18 strictly correlated electrons in a dome-shaped dot with a dome-shaped core

In the continuous plane, 18 electrons have a density ρ that is the sum of a part ∝ (1 − r²/4) for r < 2, holding 1, and a part ∝ (1 − r²/16)³ for r < 4, holding 17. Pairs at distance d repel with w = 1/d − 1/√(d² + 16). V is the least mean repulsion of any plan, a joint distribution of the 18 positions with density ρ.

Bounds on V are rounded outwards (lower ones down, upper ones up), and percentages come from the printed numbers unless stated otherwise.

A first bound uses only ∫r²ρ = 1·(4/3) + 17·3.2 = 836/15. As Σ_{i<j} d² = 18Σ|r_i|² − |Σr_i|², the mean d² of the 153 pairs is at most (2/17)·(836/15) ≈ 6.56, and since w is falling and convex in d², V is at least 153 times w at that d²: V ≥ 27.5.

Upper bounds. The mean number N(r) within r is 1, 2, … at r = 0.464, 0.663, 0.821, 0.960, 1.09, 1.21, 1.32, 1.44, 1.55, 1.67, 1.79, 1.92, 2.05, 2.20, 2.37, 2.57, 2.85. Cut ρ into 1800 thin annuli of equal weight, deal them into 100 equally likely configurations, optimize each one's angles and rotate it at random. Placing electrons at N(r) = t, 1 + t, 2 + t, … for 0 < t < 1 gives V ≤ 48.387, the zigzag t, 2 − t, 2 + t, 4 − t, 4 + t, … gives 48.273, and annealing the deal gives 48.216 (12 s).

Lower bounds. Suppose w ≥ g = u(r) + u(r′) + Σ_{l≤L} K_l(r, r′) cos lθ at all radii and mutual angles θ, where each kernel K_l is positive semidefinite. Summed over all pairs and self-pairs, its term is a sum of squared multipole moments, which average at least those of ρ (zero for l > 0). So V ≥ 17∫ρu + ½∬ρρK₀ − ½Σ∫ρK_l(r, r). A semidefinite program finds g in 20 radial splines, and interval arithmetic checks it everywhere, lowering it slightly where needed. Gaps to the best plan are relative to its repulsion:
L | unknowns | V ≥ | gap | time | g at r = r′ = 1.6
0 | 210 | 24.489 | 49% | 5 s | 0.117
1 | 420 | 37.607 | 22% | 8 s | 0.223 + 0.168 cos θ
2 | 630 | 43.470 | 9.8% | 10 s | 0.297 + 0.277 cos θ + 0.097 cos 2θ
3 | 840 | 46.147 | 4.3% | 11 s | 0.348 + 0.354 cos θ + 0.158 cos 2θ + 0.057 cos 3θ
4 | 1050 | 47.353 | 1.8% | 13 s | 0.385 + 0.413 cos θ + 0.207 cos 2θ + 0.095 cos 3θ + 0.033 cos 4θ
6 | 1470 | 48.083 | 0.28% | 15 s | 0.427 + 0.483 cos θ + 0.266 cos 2θ + 0.142 cos 3θ + 0.071 cos 4θ + 0.031 cos 5θ + 0.010 cos 6θ
8 | 1890 | 48.149 | 0.14% | 24 s | 0.439 + 0.502 cos θ + 0.282 cos 2θ + 0.156 cos 3θ + 0.083 cos 4θ + 0.040 cos 5θ + 0.017 cos 6θ + 0.005 cos 7θ + 0.001 cos 8θ
12 | 2730 | 48.152 | 0.13% | 42 s | 0.439 + 0.502 cos θ + 0.282 cos 2θ + 0.156 cos 3θ + 0.083 cos 4θ + 0.040 cos 5θ + 0.017 cos 6θ + 0.006 cos 7θ + 0.001 cos 8θ
Terms of g under 0.0005 in size are left out.

So 48.152 ≤ V ≤ 48.216. What follows is uncertified. In the best plan, multipole fluctuations account for 5% of the unrounded gap (l = 0), 5% (l = 1), 5% (l = 2), 7% (l = 3), 4% (l = 4) and 4% (l = 6). The rest is any other l, w − g on the plan's pairs, and discretization.

The bound's derivative approximates the Kantorovich potential v = δV/δρ; a trap −v would balance the repulsion. The last three columns are averages over the best plan, for an electron at r and for the count within r:
r | N(r) | ρ | v − v(3.3) | outward force | distance to nearest neighbour | count's variance
0.21 | 0.21 | 1.5 | 7.06 | 0.59 | 0.83 | 0.2
0.36 | 0.61 | 1.5 | 6.93 | 1.1 | 0.84 | 0.2
0.74 | 2.47 | 1.4 | 6.33 | 2.1 | 0.85 | 0.3
1 | 4.31 | 1.2 | 5.72 | 2.7 | 0.87 | 0.3
1.2 | 5.93 | 1.1 | 5.16 | 2.9 | 0.92 | 0.5
1.4 | 7.66 | 1.0 | 4.57 | 3.1 | 0.95 | 0.6
1.7 | 10.26 | 0.79 | 3.62 | 3.2 | 1.0 | 0.6
1.9 | 11.88 | 0.64 | 2.99 | 3.1 | 1.1 | 0.4
2.2 | 13.98 | 0.46 | 2.13 | 2.7 | 1.2 | 0.3
2.5 | 15.66 | 0.31 | 1.38 | 2.3 | 1.4 | 0.5
3 | 17.38 | 0.11 | 0.430 | 1.6 | 1.6 | 0.4
3.3 | 17.82 | 0.044 | 0 | 1.3 | 1.8 | 0.2

How closely the rounded series for g follow w at r = r′ = 1.6 (rounded and not yet lowered, they can slightly exceed it):
θ | w | L = 1 | L = 2 | L = 4 | L = 12
15° | 2.146 | 0.385 | 0.649 | 1.047 | 1.328
30° | 0.963 | 0.368 | 0.585 | 0.830 | 0.916
45° | 0.578 | 0.342 | 0.493 | 0.577 | 0.578
60° | 0.393 | 0.307 | 0.387 | 0.377 | 0.391
75° | 0.289 | 0.266 | 0.285 | 0.262 | 0.288
90° | 0.224 | 0.223 | 0.200 | 0.211 | 0.224
105° | 0.183 | 0.180 | 0.141 | 0.183 | 0.183
120° | 0.155 | 0.139 | 0.110 | 0.154 | 0.155
150° | 0.126 | 0.078 | 0.106 | 0.114 | 0.126
180° | 0.117 | 0.055 | 0.117 | 0.117 | 0.118

Each program's dual is a relaxed pair distribution. In any plan 18 + 2⟨Σ_{i<j} cos lθ⟩ is a mean square, but these distributions need to keep it nonnegative only for l ≤ L:
l | L = 1 | L = 2 | L = 4 | L = 12 | plan
1 | 0.05 | 0.2 | 0.1 | 0.1 | 0.1
2 | −279 | 0.4 | 1.3 | 0.7 | 0.9
3 | 66 | −264 | 0.6 | 3 | 2.9
4 | 299 | 84 | 5 | 1.3 | 1.0
5 | −59 | 41 | −215 | 1.3 | 2.7
6 | −236 | 257 | 101 | 23 | 20